Is the CCSD density matrix that of any state? Formaldazine (H₂CNNCH₂) with its C1–N1–N2–C2 dihedral at 60°, (8e, 7o)

The model geometry is C2, with these bond lengths in Å: C1–N1, C2–N2 1.26; N1–N2 1.27; C1–H1, C2–H3 1.09; C1–H2, C2–H4 1.08. Angles: N2–N1–C1 132°, H1–C1–N1 124°, H2–C1–N1 118°. Dihedrals: C2–N2–N1–C1 102°, N2–N1–C1–H1 −10°, H2–C1–N1–N2 169°. From there the two halves turn rigidly about N1–N2, until the dihedral C1–N1–N2–C2 is 60°. H is the Coulomb Hamiltonian of 8 electrons in the 7 natural orbitals of a ¹A CASSCF/6-31G solution, with 11 inner orbitals (6 a, 5 b) kept full. This finite model is defined by its integrals in double precision, and its lower bounds say nothing about the continuum.

Orbitals (C2 labels; main atomic weights):
1 (b): nonbonding; N 2p 73%, N 2s 23%
2 (a): σ(N1–N2); N 2p 84%, N 2s 12%
3 (b): π(C–N); N 2p 55%, C 2p 41%
4 (a): π(C–N); C 2p 58%, N 2p 42%
5 (b): π*(C–N); C 2p 59%, N 2p 40%
6 (a): π*(C–N, N–N); N 2p 58%, C 2p 42%
7 (b): σ*(N1–N2); N 2p 65%, N 2s 32%

The determinant Φ with occupations |2222000⟩ lies at −186.7518 hartree. E is H's lowest singlet eigenvalue, in millihartree (mEh) from there, and −E will be called the correlation energy. Which positivity conditions do the CCSD moments break, and does that take the CCSD energy below E?

Energy bounds are rounded outwards (lower ones down, upper ones up), and the Hartree–Fock, MP2, CCSD and CCSD(T) energies towards E. The bounds' gaps, and the percentages that follow, come from the printed numbers.

⟨H⟩ is linear in the one- and two-electron density matrices (the moments), so its minimum under conditions that every state obeys is a lower bound, here certified in interval arithmetic. The minimizing moments are called the optimum. With annihilators a, occupations n = a†a and their total N, ⟨B†B⟩ ≥ 0 for any linear combination B of monomials aa (D), a†a† (Q) or a†a (G). For aaa (T1) or a†aa (T2), the three-electron terms cancel in ⟨B†B + BB†⟩ ≥ 0. The moments are spin-invariant, and obey the sum rules ⟨X(N − 8)⟩ = ⟨XS_z⟩ = 0 for X = 1 or a†a.

Full CI (254 ¹A functions) gives a state Ψ with the leading weights |2222000⟩ 0.894, |2211110⟩ 0.041, |2220200⟩ 0.016, |2202200⟩ 0.015, |2220020⟩ 0.0095, |2022002⟩ 0.0056. Ψ proves E ≤ −104.825 and is numerically exact, so a lower bound's gap to that is its own slack. MP2, CCSD (iterated from the CISD amplitudes) and CCSD(T) are floating-point values for the same H, on the restricted Hartree–Fock solution that Φ relaxes to. Its HOMO–LUMO gap is 0.55 hartree. In mEh from Φ, it lies at −0.356, MP2 at −67.219, CCSD at −103.865 and CCSD(T) at −104.485.

The CCSD moments are symmetrized matrix elements between its left (Λ) and right states. They obey the sum rules and give its energy, but since the two states differ, squares need not be positive. Like the optima, they are uncertified. In this selection, n with no arrow counts both spins, and S is an orbital's spin.
rounded mean of | Ψ | CCSD | DQG+T1+T2 | DQG
n₁ | 1.988 | 1.990 | 1.988 | 1.979
n₂ | 1.981 | 1.981 | 1.980 | 1.976
n₃ | 1.911 | 1.913 | 1.911 | 1.908
n₄ | 1.900 | 1.903 | 1.899 | 1.892
n₅ | 0.113 | 0.110 | 0.114 | 0.128
n₆ | 0.086 | 0.084 | 0.087 | 0.093
n₇ | 0.020 | 0.020 | 0.020 | 0.024
a†₅↑a†₅↓a₄↓a₄↑ | −0.126 | −0.125 | −0.126 | −0.141
a†₅↑a†₅↓a₃↓a₃↑ | −0.121 | −0.119 | −0.121 | −0.115
a†₆↑a†₆↓a₄↓a₄↑ | −0.099 | −0.096 | −0.099 | −0.097
S₅·S₆ | −0.030 | −0.031 | −0.030 | −0.026
S₃·S₄ | −0.030 | −0.031 | −0.030 | −0.030

An eigenvalue is the least value of a condition's mean square over B with coefficients of norm 1. For the CCSD moments:
condition | eigenvalue | its operator B
D | −0.00006 | 0.68 a₆↓a₆↑ − 0.66 a₇↓a₇↑ + 0.21 a₇↓a₅↑ − 0.21 a₇↑a₅↓ + …
Q | −0.00015 | 0.96 a†₃↑a†₃↓ − 0.18 a†₂↑a†₂↓ + 0.16 a†₁↑a†₁↓ + 0.12 a†₅↑a†₅↓ + …
G | −0.00034 | 0.56 a†₃↑a₆↑ + 0.56 a†₃↓a₆↓ − 0.33 a†₄↑a₅↑ − 0.33 a†₄↓a₅↓ − 0.19 a†₁↑a₆↑ + …
T1 | −0.00016 | 0.91 a₆↓a₆↑a₁↑ + 0.28 a₆↓a₆↑a₃↑ − 0.17 a₇↓a₇↑a₁↑ + 0.10 a₇↑a₆↑a₂↓ + …
T2 | −0.00069 | 0.35 n₆↓a₅↑ − 0.29 a†₄↑a₆↑a₃↑ + 0.27 n₅↓a₅↑ − 0.25 a†₃↓a₆↑a₄↓ − 0.25 n₃↑a₅↑ + …

CCSD violates D, for example on orbitals 3, 4 [π(C–N)], 5 [π*(C–N)], 6 [π*(C–N, N–N)] and 7 [σ*(N1–N2)]. Take B₁ = a₄↑a₃↑, B₂ = a₇↑a₆↑ and B₃ = a₆↑a₅↑.
rounded mean of | Ψ | CCSD
B₁†B₁ = n₃↑n₄↑ | 0.908056 | 0.908205
B₂†B₂ = n₆↑n₇↑ | 0.001218 | 0.000731
B₃†B₃ = n₅↑n₆↑ | 0.002864 | 0.000361
B₁†B₂ = a†₃↑a†₄↑a₇↑a₆↑ | 0.000785 | 0.000658
B₁†B₃ = a†₃↑a†₄↑a₆↑a₅↑ | 0.017842 | 0.017283
B₂†B₃ = −n₆↑a†₇↑a₅↑ | 0.000217 | 0.000184
For B = B₁ + 11B₂ − 49B₃, the last column gives ⟨B†B⟩ = 0.908205 + 121×0.000731 + 2401×0.000361 + 22×0.000658 − 98×0.017283 − 1078×0.000184 = −0.014193, against 5.966726 in Ψ.

CCSD violates Q, for example on orbitals 3 [π(C–N)], 5 [π*(C–N)] and 6 [π*(C–N, N–N)]. Take B₁ = a†₆↑a†₆↓, B₂ = a†₅↑a†₅↓ and B₃ = a†₃↑a†₃↓.
rounded mean of | Ψ | CCSD
B₁†B₁ = (1−n₆↑)(1−n₆↓) = 1 − n₆↑ − n₆↓ + n₆↑n₆↓ | 0.93312 | 0.93377
B₂†B₂ = (1−n₅↑)(1−n₅↓) = 1 − n₅↑ − n₅↓ + n₅↑n₅↓ | 0.92160 | 0.92277
B₃†B₃ = (1−n₃↑)(1−n₃↓) = 1 − n₃↑ − n₃↓ + n₃↑n₃↓ | 0.02188 | 0.02059
B₁†B₂ = a₆↓a₆↑a†₅↑a†₅↓ = a†₅↑a†₅↓a₆↓a₆↑ | 0.02103 | 0.02191
B₁†B₃ = a₆↓a₆↑a†₃↑a†₃↓ = a†₃↑a†₃↓a₆↓a₆↑ | −0.07108 | −0.07306
B₂†B₃ = a₅↓a₅↑a†₃↑a†₃↓ = a†₃↑a†₃↓a₅↓a₅↑ | −0.12078 | −0.11904
For B = 3B₁ + 5B₂ + 39B₃, the last column gives ⟨B†B⟩ = 9×0.93377 + 25×0.92277 + 1521×0.02059 + 30×0.02191 − 234×0.07306 − 390×0.11904 = −0.07377, against 1.61154 in Ψ.

The lower bounds L are:
conditions | L | gap over −E | seconds
DQ | −417.161 | 298% | 0.04
DQG | −114.339 | 9.1% | 0.08
DQG+T1 | −107.862 | 2.9% | 0.2
DQG+T1+T2 | −105.132 | 0.29% | 1.2
Each comes with an identity ⟨H⟩ − L = a sum of squares, which holds for any moments that obey the sum rules. Split by condition, the certificates found give, in mEh:
certificate | moments | D | Q | G | T1 | T2 | rounding | ⟨H⟩ − L
DQ | Ψ | 73.639 | 238.695 | – | – | – | 0.002 | 312.336
DQ | CCSD | 73.879 | 239.417 | – | – | – | 0.000 | 313.296
DQG | Ψ | 0.470 | 1.998 | 7.045 | – | – | 0.001 | 9.514
DQG | CCSD | 0.463 | 2.020 | 7.991 | – | – | 0.000 | 10.474
DQG+T1 | Ψ | 0.086 | 0.135 | 0.984 | 1.832 | – | 0.000 | 3.037
DQG+T1 | CCSD | 0.100 | 0.144 | 1.859 | 1.895 | – | −0.001 | 3.997
DQG+T1+T2 | Ψ | 0.003 | 0.007 | 0.120 | 0.015 | 0.161 | 0.001 | 0.307
DQG+T1+T2 | CCSD | 0.004 | 0.011 | 0.378 | 0.037 | 0.839 | −0.002 | 1.267

CCSD is at least 0.960 mEh above E (about 0.92% of −E), although no state has its moments. CCSD(T) is at least 0.340 mEh above E (about 0.32% of −E). MP2 is at least 37.606 mEh above E (about 36% of −E).